A moment hierarchy for spins 1 on a sawtooth ring of 8 triangles

All 16 sites have spin s = 1. H = Σ J Sᵢ·Sⱼ over 24 bonds:
J = 2 on 1–2, 1–16, 2–3, 3–4, 4–5, 5–6, 6–7, 7–8, 8–9, 9–10, 10–11, 11–12, 12–13, 13–14, 14–15, 15–16
J = −1 on 1–3, 1–15, 3–5, 5–7, 7–9, 9–11, 11–13, 13–15
It has 4.3×10⁷ states and 16 site symmetries. Enclose its ground-state energy E₀.

Bounds are rounded outwards (lower ones down, upper ones up). Gaps and percentages come from the printed bounds.

Luttinger–Tisza. As a matrix, J + diag(μ) ⪰ 0 for μ = 6 on {1,3,5,7,9,11,13,15} and 4 on {2,4,6,8,10,12,14,16}. Then H + ½Σ μSᵢ² is a sum of squares, and E₀ ≥ −½Σ μ s(s+1) = −½(8×6×2 + 8×4×2) ≥ −80.000. With s² instead, unentangled states have ⟨H⟩ ≥ −40.000.

Or split H into solvable pieces and their symmetry images, and add up the minima. S(A) sums the spins on the sites A:
  2 S₂·S(1,3) ≥ −2×1×(2 + 1) = −6 [8 images]
  −S₁·S₃ ≥ −1×1 = −1; likewise S₁·S₁₅, S₃·S₅, S₅·S₇, S₇·S₉, S₉·S₁₁, S₁₁·S₁₃ and S₁₃·S₁₅
So E₀ ≥ −8×6 − 8×1 = −56. Luttinger–Tisza's optimum would make 2 S₂·S(1,3) ≈ −8.0, below its minimum.

Singlets on 1–16, 2–3, 4–5, 6–7, 8–9, 10–11, 12–13, 14–15 give E₀ ≤ −8×4 = −32.

Matrix-product states of spin 0 keeping 10, 30 and 100 multiplets (1 s) certify E₀ ≤ −51.358, −51.396 and −51.397. From below, minimize ⟨H⟩ over moments that obey ⟨O†O⟩ ≥ 0 for O in a growing span of operators, and two commutator conditions that any ground state meets. Quadratics are Sᵢ·Sⱼ, Sᵢ×Sⱼ and the symmetric traceless tensors SᵢᵃSⱼᵇ (also with i = j). Gaps are relative to the best trial energy, −51.397:
  the identity and the 16 spins, which is Luttinger–Tisza with the best μ (12 moments, <0.1 s): E₀ ≥ −80.000, gap 56%
  + quadratics on the 24 bonds (106 moments, <0.1 s): E₀ ≥ −52.838, gap 2.8%
  + quadratics on 56 pairs within distance 2 (310 moments, 0.3 s): E₀ ≥ −52.247, gap 1.7%
  + quadratics on all 120 pairs (518 moments, 1 s): E₀ ≥ −52.014, gap 1.2%
  + ⟨[H, Sᵢ·Sⱼ×Sₖ]⟩ = 0 (518 moments, 1 s): E₀ ≥ −51.970, gap 1.1%
  + ⟨[O†, [H, O]]⟩ ≥ 0 (518 moments, 3 s): E₀ ≥ −51.827, gap 0.84%
  + Sᵢ(Sⱼ·Sₖ) and Sᵢ·Sⱼ×Sₖ on connected sites (1412 moments, 5 s): E₀ ≥ −51.519, gap 0.24%
So −3.2200 ≤ E₀/16 ≤ −3.2123. Entanglement gains at least −40 + 51.397 = 11.397, and the enclosure's width, 0.122, is 1.1% of that.

The quadratics gain 27.986 in reaching −52.014. That bound falls to −53.317 (5% of the gain lost) without Sᵢ·Sⱼ, falls to −61.929 (35% of the gain lost) without Sᵢ×Sⱼ and falls to −52.049 (under 1% of the gain lost) without the tensors.

Uncertified mean ⟨Sᵢ·Sⱼ⟩ in the last relaxation (trial state in brackets), for 100 of the 120 pairs:
  distance 1: −1.398 (−1.393) on 16 pairs like 1–2, 0.849 (0.852) on 8 pairs like 1–3
  distance 2: −0.767 (−0.773) on 16 pairs like 1–4, 0.633 (0.637) on 8 pairs like 1–5, 0.849 (0.851) on 8 pairs like 2–4
  distance 3: −0.583 (−0.591) on 16 pairs like 1–6, 0.532 (0.537) on 8 pairs like 1–7
  distance 4: −0.515 (−0.523) on 16 pairs like 1–8
  distance 5: 0.500 (0.508) on 4 pairs like 2–10
The pieces' gap of 9.0% arises as the trial state's unrounded correlations give 2 S₂·S(1,3) ≈ −5.57 against −6 and −S₁·S₃ ≈ −0.85 against −1.

With ⟨H⟩ at most the trial energy, quadratics and commutators certify that in any ground state ⟨Sᵢ·Sⱼ⟩, averaged over the 8 pairs like 1–3, is in [0.793, 0.889], out of [−2, 1]. Likewise S(S+1) ≤ 1.8, so the total spin is 0. As no loop is frustrated, Lieb–Mattis agrees.